Temple's bound by hand for the lowest Pᵉ level of charges −2, −1, +4 with masses 3, 2, 20

Particles 1, 2 and 3 have charges −2, −1, +4 and masses 3, 2, 20, and move in continuous space. With ħ = 1,
H = p₁²/6 + p₂²/4 + p₃²/40 − 8/r₁ − 4/r₂ + 2/r₁₂,
where r₁ and r₂ are measured from particle 3 and p₃ = −p₁ − p₂.
The Pᵉ sector has L = 1 and even parity. It has no s orbitals, so its continuum starts at E∞ = −20.86956521…, the 2p energy of the pair (1, 3), whose reduced mass is about 2.609. Enclose its lowest level E₁ with a single exponential, relative to the binding energy B = E∞ − E₁.

Bounds are rounded outwards (lower ones down, upper ones up). Gaps and the final percentages come from the printed numbers.

Removing the recoil. Particle 3's kinetic energy and a share of particle 1's attraction form a hydrogenic problem, with no s wave in this sector, so p₃²/40 − 1.04/r₁ ≥ −20 × 1.04²/8. That leaves an atom with a fixed centre:
H ≥ H′ = p₁²/6 + p₂²/4 − 6.96/r₁ − 4/r₂ + 2/r₁₂ − 2.704

The next level. Removing the positive term 2/r₁₂ lowers the first levels to −24.8696 (2p2p), −22.64737… (2p3p), −21.8696 (2p4p) and −21.5096 (2p5p). On 2p2p, 2p3p and 2p4p, r₁₂ has the matrix D ≈ [0.67608, −0.20959, −0.086119; −0.20959, 1.5859, −0.46339; −0.086119, −0.46339, 2.8883], and by Cauchy–Schwarz 1/r₁₂ is at least the operator that is D⁻¹ on them and 0 elsewhere (Bazley's projection). Adding 2D⁻¹ to their energies gives [−21.74700, 0.46152, 0.16715; 0.46152, −21.25602, 0.23699; 0.16715, 0.23699, −21.13415], with eigenvalues −22.0248, −21.3555 and −20.7568. 2p5p and the higher states stay put, so, rounding down, E₂ ≥ −21.51. With no level in between, (H − E₁)(H + 21.51) ≥ 0, which is Temple's E₁ ≥ ⟨H⟩ − σ²/(−21.51 − ⟨H⟩) for a state with ⟨H⟩ < −21.51 and variance σ².

An uncorrelated function. Take φ = A exp(−10.4r₁ − 1.6r₂), with wⱼ = xⱼ + iyⱼ, A = w₁z₂ − z₁w₂ and θᵢ the angle at particle i:
Hφ/φ = −8038/375 − 2/(75r₁) − 2.24/r₂ + 2/r₁₂ − 0.832 cos θ₃.
Here ⟨1/r₁⟩ = 5.2, ⟨1/r₂⟩ = 0.8, ⟨1/r₁₂⟩ ≈ 0.78271 and ⟨cos θ₃⟩ = 0, so ⟨H⟩ ≈ −21.43467 − 0.13867 − 1.79200 + 1.56542 = −21.79992, which rounds up to −21.7999. Also ⟨1/r₁₂²⟩ ≈ 0.80408, ⟨1/r₁²⟩ = 2704/75, ⟨1/(r₁r₁₂)⟩ ≈ 4.0989, ⟨1/r₂²⟩ = 64/75, ⟨1/(r₂r₁₂)⟩ ≈ 0.81318, ⟨cos² θ₃⟩ = 0.2 and ⟨cos θ₃/r₁₂⟩ ≈ 0.035964. The covariances of 1/r₁, 1/r₂, 1/r₁₂ and cos θ₃ are
[9.0133, 0, 0.028808, 0; 0, 0.21333, 0.18701, 0; 0.028808, 0.18701, 0.19145, 0.035964; 0, 0, 0.035964, 0.20000].
Weighted by the coefficients in Hφ/φ, the diagonal gives 0.0064 + 1.0704 + 0.7658 + 0.1384 and the cross terms −1.7984, so σ² ≈ 0.1826. Subtracting 0.1826/0.2899 gives −22.430 ≤ E₁ ≤ −21.7999.

A correlated function. Take φ = A exp(−10.4r₁ − 1.4r₂ − 0.1r₁₂):
Hφ/φ ≈ −21.27383 − 2/(75r₁) − 2.46/r₂ + 13/(6r₁₂) − (26/75) cos θ₁ − 0.07 cos θ₂ − 0.728 cos θ₃.
Here ⟨1/r₁⟩ ≈ 5.20660, ⟨1/r₂⟩ ≈ 0.749043, ⟨1/r₁₂⟩ ≈ 0.736597, ⟨cos θ₁⟩ ≈ 0.132038, ⟨cos θ₂⟩ ≈ 0.980852 and ⟨cos θ₃⟩ ≈ 0.00943127, so ⟨H⟩ ≈ −21.27383 − 0.13884 − 1.84265 + 1.59596 − 0.04577 − 0.06866 − 0.00687 = −21.78066, which rounds up to −21.780. The covariances of 1/r₁, 1/r₂, 1/r₁₂, cos θ₁, cos θ₂ and cos θ₃ are
[9.027, 0.001602, 0.02242, −0.1346, 0.03203, −0.009618; 0.001602, 0.1863, 0.1666, 0.03203, −0.01097, −1.055e-4; 0.02242, 0.1666, 0.1713, −0.001383, −0.01028, 0.03203; −0.1346, 0.03203, −0.001383, 0.1975, −0.001976, −0.1924; 0.03203, −0.01097, −0.01028, −0.001976, 0.001675, −0.002110; −0.009618, −1.055e-4, 0.03203, −0.1924, −0.002110, 0.2002].
Weighted by the coefficients in Hφ/φ, the diagonal gives 0.0064 + 1.1274 + 0.8042 + 0.0237 + 0.000008 + 0.1061 and the cross terms −1.9239, so σ² ≈ 0.144. Subtracting 0.144/0.27 gives −22.314 ≤ E₁ ≤ −21.780.

For scale, a separate calculation with 91 Hylleraas terms gives −21.84390 ≤ E₁ ≤ −21.84367, whose upper end gives B ≈ 0.974. These are several choices of exp(−αr₁ − βr₂ + γr₁₂), some tuned on a coarse grid:
choice | α, β, γ | E₁ ≤ | σ² | E₁ ≥ | gap/B
hydrogenic | 10.4347…, 40/11, 0 | −21.193 | 2.72 | none, as ⟨H⟩ > −21.51 | –
tuned for ⟨H⟩ at γ = 0 | 10.4, 2, 0 | −21.834 | 0.226 | −22.532 | 0.72
tuned for Temple at γ = 0 | 10.4, 1.6, 0 | −21.7999 | 0.1826 | −22.430 | 0.65
tuned for ⟨H⟩ | 10.4, 1.8, −0.15 | −21.834 | 0.207 | −22.473 | 0.66
tuned for Temple | 10.4, 1.4, −0.1 | −21.780 | 0.144 | −22.314 | 0.55
exact cusps | 10.4347…, 40/11, 1.2 | −21.433 | 6.44 | none, as ⟨H⟩ > −21.51 | –

One more term, ψ = (1 + t f) A exp(−10.4r₁ − 1.4r₂ − 0.1r₁₂), with t chosen for the lower bound:
f | t | E₁ ≤ | σ² | E₁ ≥ | gap/B
r₁r₂ cos θ₃ | 0.019 | −21.7807 | 0.140 | −22.298 | 0.53
(r₁ − r₂)² | 0.0091 | −21.7748 | 0.1377 | −22.295 | 0.53
The table leaves out f = r₁₂, r₁₂², r₁r₂, r₁, r₂, r₂² and (r₁₂ − r₂), each of which removes under 3% of the lower bound's error. For f = (r₁ − r₂)², in Lehmann's form, E₁ ≥ −21.51 + ‖(H + 21.51)ψ‖²/⟨ψ|H + 21.51|ψ⟩ ≈ −21.51 − (0.2174 − 0.4659t + 58.12t²)/(0.2707 + 0.8090t − 3.207t²), which at t = 0.0091 is at least −22.295.

Measured from −21.84367, that function's upper bound is 7.1% of B higher and its lower bound 46% lower, against 310% without repulsion. Bazley's small matrix itself gives E₁ ≥ −22.025, which is 19% lower, and so beats every Temple bound from these one- and two-term functions.